Order of two Bloch levels at Γ in a body-centred cubic lattice with space group Ia3̄d

A particle in the infinite continuum has H = −∇² + V, with

V = −C₁ + 0.4 C₂ + 0.6 C₃
C₁ = sin 2x cos y sin z + cyclic
C₂ = cos(2x + 2y) + cos(2x − 2y) + cyclic
C₃ = sin 3x sin 2y cos z − cos 3x sin y sin 2z + cyclic

Lengths are in units of a/2π and energies of (2πħ/a)²/2m, for a cube of side a. Reciprocal vectors G = (h, j, l) have integer entries with h + j + l even, and |G|² = h² + j² + l².

At Bloch vector k = (0, 0, 0), sector A is odd under (x, y, z) → (−y + 3π/2, −x + π/2, z + π/2), (x + π/2, z + π/2, y + π/2) and (x + π, −y, z). Sector B is even under (x + π, −y, z), and odd under (−x, y, z + π) and (x + π/2, z + π/2, y + π/2). Bound their lowest levels, E_A and E_B, and Δ = E_B − E_A. “+ cyclic” adds the two images, under x → y → z → x, of all the terms before it in its sum.

Bounds are rounded outwards (lower ones down, upper ones up), and each term in a sum's upper bound is rounded up. Percentages and bounds on Δ come from the printed numbers.

Term by term V ≥ −(1×3 + 0.4×6 + 0.6×6) = −9, and subdividing the cell proves V ≥ v = −3.01.

Sector A has symmetrized waves of kinetic energy 2, 10, 12, …, of which seven are needed.

function | kinetic energy t | mean square
f₁ = sin(x + y) + sin(x − y) + cyclic | 2 | 3
f₂ = sin 3x cos y − cos 3x sin z + cyclic | 10 | 3/2
f₃ = sin 2x sin 2y sin 2z | 12 | 1/8
f₄ = cos 3x cos 2y sin z + sin 3x cos y cos 2z + cyclic | 14 | 3/4
f₅ = cos 4x sin y cos z + cyclic | 18 | 3/8
f₆ = sin(3x + 3y) + sin(3x − 3y) + cyclic | 18 | 3
f₇ = cos 4x sin 3y cos z − cos 4x sin y cos 3z + cyclic | 26 | 3/4

C₁f₁ = (1/2) f₁ + (1/2) f₂ + (3/2) f₃ − (1/2) f₄
C₂f₁ = −(1/2) f₁ + f₂ + 2 f₄ + (1/2) f₆
C₃f₁ = (1/2) f₂ + 3 f₃ + f₄ − f₅ − (1/2) f₆ − (1/2) f₇
Vf₁ = −0.7 f₁ + 0.2 f₂ + 0.3 f₃ + 1.9 f₄ − 0.6 f₅ − 0.1 f₆ − 0.3 f₇

So f₁ has energy θ = 2 − 0.7 = 1.3, and squared couplings (after normalization) w₂ = 0.2²/2 = 0.02, w₃ = 0.3²/24 = 0.00375, w₄ = 1.9²/4 = 0.9025, w₅ = 0.6²/8 = 0.045, w₆ = 0.1² = 0.01 and w₇ = 0.3²/4 = 0.0225. W = V − v is nonnegative with mean 2.31 in f₁, so Cauchy–Schwarz gives W ≥ |Wf₁⟩⟨Wf₁|/⟨f₁, Wf₁⟩ (Aronszajn). This rank-one term lifts the lowest level of −∇² + v from −1.01 to at least E, for any E between that and the next level, 6.99, at which Σ w/(t + v − E) ≤ 2.31²/(E + 1.01) − 2.31. At E = 1.2 the left side is 0.02/5.79 + 0.00375/7.79 + 0.9025/9.79 + 0.055/13.79 + 0.0225/21.79 ≤ 0.004 + 0.001 + 0.093 + 0.004 + 0.002 = 0.104 and the right is at least 0.104, so E_A ≥ 1.2. V averages −0.325 in f₄, so f₁ + u f₄ has energy (1.3 + 0.95 u + 3.41875 u²)/(1 + 0.25 u²), and u = −0.15 gives E_A ≤ 1.23.

Sector B starts at t = 2, 4, 6, …, of which 15 are needed.

function | t | mean square
g₁ = cos y sin z | 2 | 1/4
g₂ = sin 2x | 4 | 1/2
g₃ = cos x sin 2y cos z + sin x sin y sin 2z | 6 | 1/4
g₄ = sin 2x cos 2y − sin 2x cos 2z | 8 | 1/2
g₅ = cos 3y sin z − cos y sin 3z | 10 | 1/2
g₆ = sin 2x cos 2y cos 2z | 12 | 1/8
g₇ = cos 3x sin 2y cos z − sin 3x sin y sin 2z | 14 | 1/4
g₈ = cos 2x cos 3y sin z + cos 2x cos y sin 3z | 14 | 1/4
g₉ = sin x sin 3y sin 2z − cos x sin 2y cos 3z | 14 | 1/4
g₁₀ = cos x sin 4y cos z − sin x sin y sin 4z | 18 | 1/4
g₁₁ = cos 3y sin 3z | 18 | 1/4
g₁₂ = sin 2x cos 4y + sin 2x cos 4z | 20 | 1/2
g₁₃ = sin 3x sin 3y sin 2z + cos 3x sin 2y cos 3z | 22 | 1/4
g₁₄ = sin 2x cos 4y cos 2z − sin 2x cos 2y cos 4z | 24 | 1/4
g₁₅ = cos x sin 4y cos 3z + sin x sin 3y sin 4z | 26 | 1/4

C₁g₁ = (1/4) g₂ + (1/4) g₃ + (1/4) g₄ − (1/4) g₆ + (1/4) g₉
C₂g₁ = −(1/2) g₁ − (1/2) g₅ + g₈ + (1/2) g₁₁
C₃g₁ = (1/4) g₃ − (1/4) g₄ + (1/2) g₆ − (1/4) g₇ + (1/4) g₉ + (1/4) g₁₀ − (1/4) g₁₂ + (1/4) g₁₃ + (1/4) g₁₄ − (1/4) g₁₅
Vg₁ = −0.2 g₁ − 0.25 g₂ − 0.1 g₃ − 0.4 g₄ − 0.2 g₅ + 0.55 g₆ − 0.15 g₇ + 0.4 g₈ − 0.1 g₉ + 0.15 g₁₀ + 0.2 g₁₁ − 0.15 g₁₂ + 0.15 g₁₃ + 0.15 g₁₄ − 0.15 g₁₅

Here θ = 2 − 0.2 = 1.8, and w₂ = 0.25²×2 = 0.125, w₃ = 0.1² = 0.01, w₄ = 0.4²×2 = 0.32, w₅ = 0.2²×2 = 0.08, w₆ = 0.55²/2 = 0.15125, w₇ = 0.15² = 0.0225, w₈ = 0.4² = 0.16, w₉ = 0.1² = 0.01, w₁₀ = 0.15² = 0.0225, w₁₁ = 0.2² = 0.04, w₁₂ = 0.15²×2 = 0.045, w₁₃ = 0.15² = 0.0225, w₁₄ = 0.15² = 0.0225 and w₁₅ = 0.15² = 0.0225. Now W has mean 2.81, and E = 0.88 lies between −1.01 and 0.99. The sum is 0.125/0.11 + 0.01/2.11 + 0.32/4.11 + 0.08/6.11 + 0.15125/8.11 + 0.1925/10.11 + 0.0625/14.11 + 0.045/16.11 + 0.0225/18.11 + 0.0225/20.11 + 0.0225/22.11 ≤ 1.137 + 0.005 + 0.078 + 0.014 + 0.019 + 0.020 + 0.005 + 0.003 + 0.002 + 0.002 + 0.002 = 1.287, against 2.81²/1.89 − 2.81 ≥ 1.367, so E_B ≥ 0.88. V averages 0 in g₂, so g₁ + u g₂ has energy (1.8 − u + 8 u²)/(1 + 2 u²), and u = 0.11 gives E_B ≤ 1.75.

So far −0.35 ≤ Δ ≤ 0.55, which leaves the order open. Now let P project on a sector's n functions of least kinetic energy, listed above or not. Ritz's upper bound ignores the rest. Schur's lower bound keeps the couplings to them, but lowers V to −3.01 among them. Aronszajn's lowers W = V + 3.01 ≥ 0 to WP(PWP)⁻¹PW, and also bounds the second level, which Temple's inequality needs.

sector | n | Ritz (upper) | Schur | Aronszajn | Temple | (upper − best lower)/splitting | time
A | 1 | 1.300 | 1.198 | 1.203 | 1.123 | 24% | 5 ms
A | 3 | 1.298 | 1.200 | 1.204 | 1.185 | 23% | 5 ms
A | 8 | 1.21856 | 1.21835 | 1.21835 | 1.21787 | 0.051% | 5 ms
A | 19 | 1.2183694 | 1.2183673 | 1.2183673 | 1.2183575 | 0.00051% | 6 ms
B | 1 | 1.80 | 0.83 | 0.88 | no bound | 225% | 4 ms
B | 3 | 1.75 | 1.57 | 1.58 | 1.30 | 42% | 6 ms
B | 9 | 1.640 | 1.625 | 1.625 | 1.540 | 3.7% | 5 ms
B | 20 | 1.62744 | 1.62729 | 1.62729 | 1.62560 | 0.037% | 7 ms
B | 44 | 1.6273156 | 1.6273082 | 1.6273082 | 1.6271617 | 0.0018% | 12 ms

Hence 0.4089388 ≤ Δ ≤ 0.4089483, and A is lower. Among all the levels at this k (uncertified), E_A is band 2 and E_B is shared by bands 3 to 5.

First-order perturbation theory gives Δ = 0.5. Second order gives 1.3 − 0.02/8 − 0.00375/10 − 0.9025/12 − 0.055/16 − 0.0225/24 ≈ 1.217542 for A, which is provably too low, by about 0.20% of |Δ|. For B it gives 1.8 − 0.125/2 − 0.01/4 − 0.32/6 − 0.08/8 − 0.15125/10 − 0.1925/12 − 0.0625/16 − 0.045/18 − 0.0225/20 − 0.0225/22 − 0.0225/24 ≈ 1.631009, which is provably too high, by about 0.90% of |Δ|.

Against E_B ≈ 1.62731, at n = 9 the Ritz value, 1.64000, is 0.01269 too high and the Schur bound, 1.62541, is 0.00190 too low. The omitted part of the state has mean kinetic energy 20 and mean potential −0.7 (uncertified), where the bound assumes −3.01. Giving every omitted function the least of their kinetic energies, 18, makes the Schur bound 1.62249, which multiplies its error by 2.5. Using the floor −9 instead makes the Schur bound 1.61602, which multiplies its error by 5.9.